The ground state's angular momentum in a quantum ring in a non-uniform field

The Hamiltonian H = (−i∇ − A)² acts on the continuum ring 2/3 < r < 1, with ψ = 0 at r = 2/3 and ψ = 0 at r = 1. The field is B = 12r², in the hole too, so A_φ = 3r³. Which angular factor e^(imφ) has the lowest level E, and what is E?

Bounds are rounded outwards (lower ones down, upper ones up). Gaps come from the printed numbers.

The enclosed flux is Φ = 3r⁴ quanta, and sector m has the potential (m − Φ)²/r². Since 16/27 ≤ Φ ≤ 3, any m < 0 or m > 3 has a higher potential everywhere than the nearer of those two, and can't be lowest. Put r = 2/3 + (1/3)x and call the radial function f(x). For f > 0 obeying the boundary conditions, a sector's lowest level lies within the range of Hf/f (Barta). When its numerator and denominator are expanded in x^j(1 − x)^(n − j), with n the larger degree, Hf/f is a weighted mean of the ratios of their coefficients. Numerical solutions suggest separating the sectors at 89.11.

m = 1: Hf = [−(2916 + 2916x + 729x²)f″ − (1458 + 729x)f′ + (121 − 704x + 496x² + 1360x³ + 1066x⁴ + 448x⁵ + 112x⁶ + 16x⁷ + x⁸)f]/(324 + 324x + 81x²).
  f = x(1 − x)(52 + 39x − 42x² − 24x³ + 14x⁴ + 6x⁵ − 3x⁶), f′ = 52 − 26x − 243x² + 72x³ + 190x⁴ − 48x⁵ − 63x⁶ + 24x⁷,
  Hf/f = (1499284 + 2640625x + 246217x² − 1633601x³ − 464577x⁴ + 330075x⁵ + 88209x⁶ − 15072x⁷ + 6816x⁸ + 5267x⁹ + 632x¹⁰ − 472x¹¹ − 226x¹² − 42x¹³ − 3x¹⁴)/(16848 + 29484x + 3240x² − 18225x³ − 6642x⁴ + 4536x⁵ + 2106x⁶ − 486x⁷ − 243x⁸).
The ratios are 1499284/16848 ≈ 88.99, 23630601/265356 ≈ 89.05, 171009186/1919700 ≈ 89.08, 753029129/8453079 ≈ 89.08, 2253818168/25303995 ≈ 89.07, 4849617433/54459297 ≈ 89.05, 7735320396/86881167 ≈ 89.03, 9289594782/104351328 ≈ 89.02, 8438979492/94804425 ≈ 89.01, 5769516546/64825758 ≈ 89.00, 2921423841/32838939 ≈ 88.96, 1062161991/11950821 ≈ 88.88, 262092996/2953908 ≈ 88.73, 39296016/443961 ≈ 88.51, 2703132/30618 ≈ 88.29, all below 89.11.

m = 0: Hf = [−(1458 + 729x)f″ − 729f′ + (128 + 448x + 672x² + 560x³ + 280x⁴ + 84x⁵ + 14x⁶ + x⁷)f]/(162 + 81x).
  f = x(1 − x)(60 + 45x − 53x² − 21x³ + 17x⁴), f′ = 60 − 30x − 294x² + 128x³ + 190x⁴ − 102x⁵,
  Hf/f = (908724 + 1016790x − 443482x² − 408740x³ − 848x⁴ − 18536x⁵ − 10556x⁶ − 122x⁷ + 2299x⁸ + 1081x⁹ + 217x¹⁰ + 17x¹¹)/(9720 + 12150x − 4941x² − 7695x³ + 1053x⁴ + 1377x⁵).
The ratios are 908724/9720 ≈ 93.49, 11012754/119070 ≈ 92.49, 59704238/651159 ≈ 91.69, 191294932/2098386 ≈ 91.16, 402657600/4427217 ≈ 90.95, 584634708/6420384 ≈ 91.06, 597153816/6529329 ≈ 91.46, 428553666/4655394 ≈ 92.06, 211308183/2280231 ≈ 92.67, 67931136/730782 ≈ 92.96, 12741462/138024 ≈ 92.31, 1046844/11664 ≈ 89.75, all above 89.11.

m = 2: Hf = [−(2916 + 2916x + 729x²)f″ − (1458 + 729x)f′ + (1444 − 2432x − 800x² + 928x³ + 1012x⁴ + 448x⁵ + 112x⁶ + 16x⁷ + x⁸)f]/(324 + 324x + 81x²).
  f = x(1 − x)(80 + 60x − 59x² − 38x³ + 14x⁴ + 15x⁵ − 6x⁶), f′ = 80 − 40x − 357x² + 84x³ + 260x⁴ + 6x⁵ − 147x⁶ + 48x⁷,
  Hf/f = (2314184 + 4016762x + 720381x² − 2613791x³ − 904191x⁴ + 639375x⁵ + 164460x⁶ − 41304x⁷ + 10296x⁸ + 10744x⁹ + 1549x¹⁰ − 822x¹¹ − 418x¹² − 81x¹³ − 6x¹⁴)/(25920 + 45360x + 6804x² − 26568x³ − 12555x⁴ + 6318x⁵ + 4050x⁶ − 729x⁷ − 486x⁸).
The ratios are 2314184/25920 ≈ 89.28, 36415338/408240 ≈ 89.20, 263529031/2955204 ≈ 89.17, 1161701193/13028040 ≈ 89.17, 3483181370/39063141 ≈ 89.17, 7511303978/84240648 ≈ 89.16, 12009610566/134696277 ≈ 89.16, 14458822758/162169047 ≈ 89.16, 13168472184/147689973 ≈ 89.16, 9026659386/101225295 ≈ 89.17, 4583477988/51389073 ≈ 89.19, 1671652647/18736677 ≈ 89.22, 414019512/4637898 ≈ 89.27, 62366679/697653 ≈ 89.39, 4317138/48114 ≈ 89.73, all above 89.11.

m = 3: Hf = [−(2916 + 2916x + 729x²)f″ − (1458 + 729x)f′ + (4225 − 4160x − 2096x² + 496x³ + 958x⁴ + 448x⁵ + 112x⁶ + 16x⁷ + x⁸)f]/(324 + 324x + 81x²).
  f = x(1 − x)(28 + 21x − 17x² − 17x³ + 9x⁴), f′ = 28 − 14x − 114x² + 130x⁴ − 54x⁵,
  Hf/f = (823972 + 1529389x + 72269x² − 659631x³ − 54579x⁴ + 22422x⁵ − 31038x⁶ − 16638x⁷ − 534x⁸ + 1877x⁹ + 719x¹⁰ + 127x¹¹ + 9x¹²)/(9072 + 15876x + 3564x² − 9315x³ − 3969x⁴ + 1539x⁵ + 729x⁶).
The ratios are 823972/9072 ≈ 90.83, 11417053/124740 ≈ 91.53, 71277700/776952 ≈ 91.74, 265453294/2895345 ≈ 91.68, 657476172/7182756 ≈ 91.54, 1141795548/12486231 ≈ 91.44, 1426293036/15583590 ≈ 91.53, 1291473396/14058603 ≈ 91.86, 841042440/9091440 ≈ 92.51, 383827248/4106781 ≈ 93.46, 116317782/1229094 ≈ 94.64, 20952918/218700 ≈ 95.81, 1688364/17496 ≈ 96.50, all above 89.11.

So the ground state has m = 1. Polynomials fitted to flatten Hf/f about the numerical energies, checked exactly, for it and for m = 2, which lies about 0.200 higher:
degree | E ≥ | E ≤ | m = 2 level ≥ | ≤ | E's gap/splitting | seconds
4 | 84 | 124 | 85 | 121 | 200 | 0.01
6 | 88.1 | 89.9 | 88.5 | 89.9 | 9.0 | 0.02
8 | 88.974 | 89.001 | 89.181 | 89.195 | 0.14 | 0.02
11 | 88.987230 | 88.987289 | 89.187718 | 89.187785 | 3.0e-4 | 0.03
15 | 88.98725952369 | 88.98725952411 | 89.18775158748 | 89.18775158849 | 2.1e-9 | 0.05

The candidate sectors' lowest levels are about 91.707 (m = 0), 88.98726 (m = 1), 89.18775 (m = 2) and 92.296 (m = 3). The commutator bound H ≥ B gives only 16/3.

The lowest sector as B is scaled:
factor | m | lower | upper
0.3 | 0 | 88.7533 | 88.7534
0.55 | 1 | 88.6042 | 88.6043
0.85 | 1 | 88.7137 | 88.7138
1 | 1 | 88.9872 | 88.9873
1.1 | 2 | 89.0339 | 89.0340
So E is lower at factor 0.55 than at 0.3, although the field is stronger.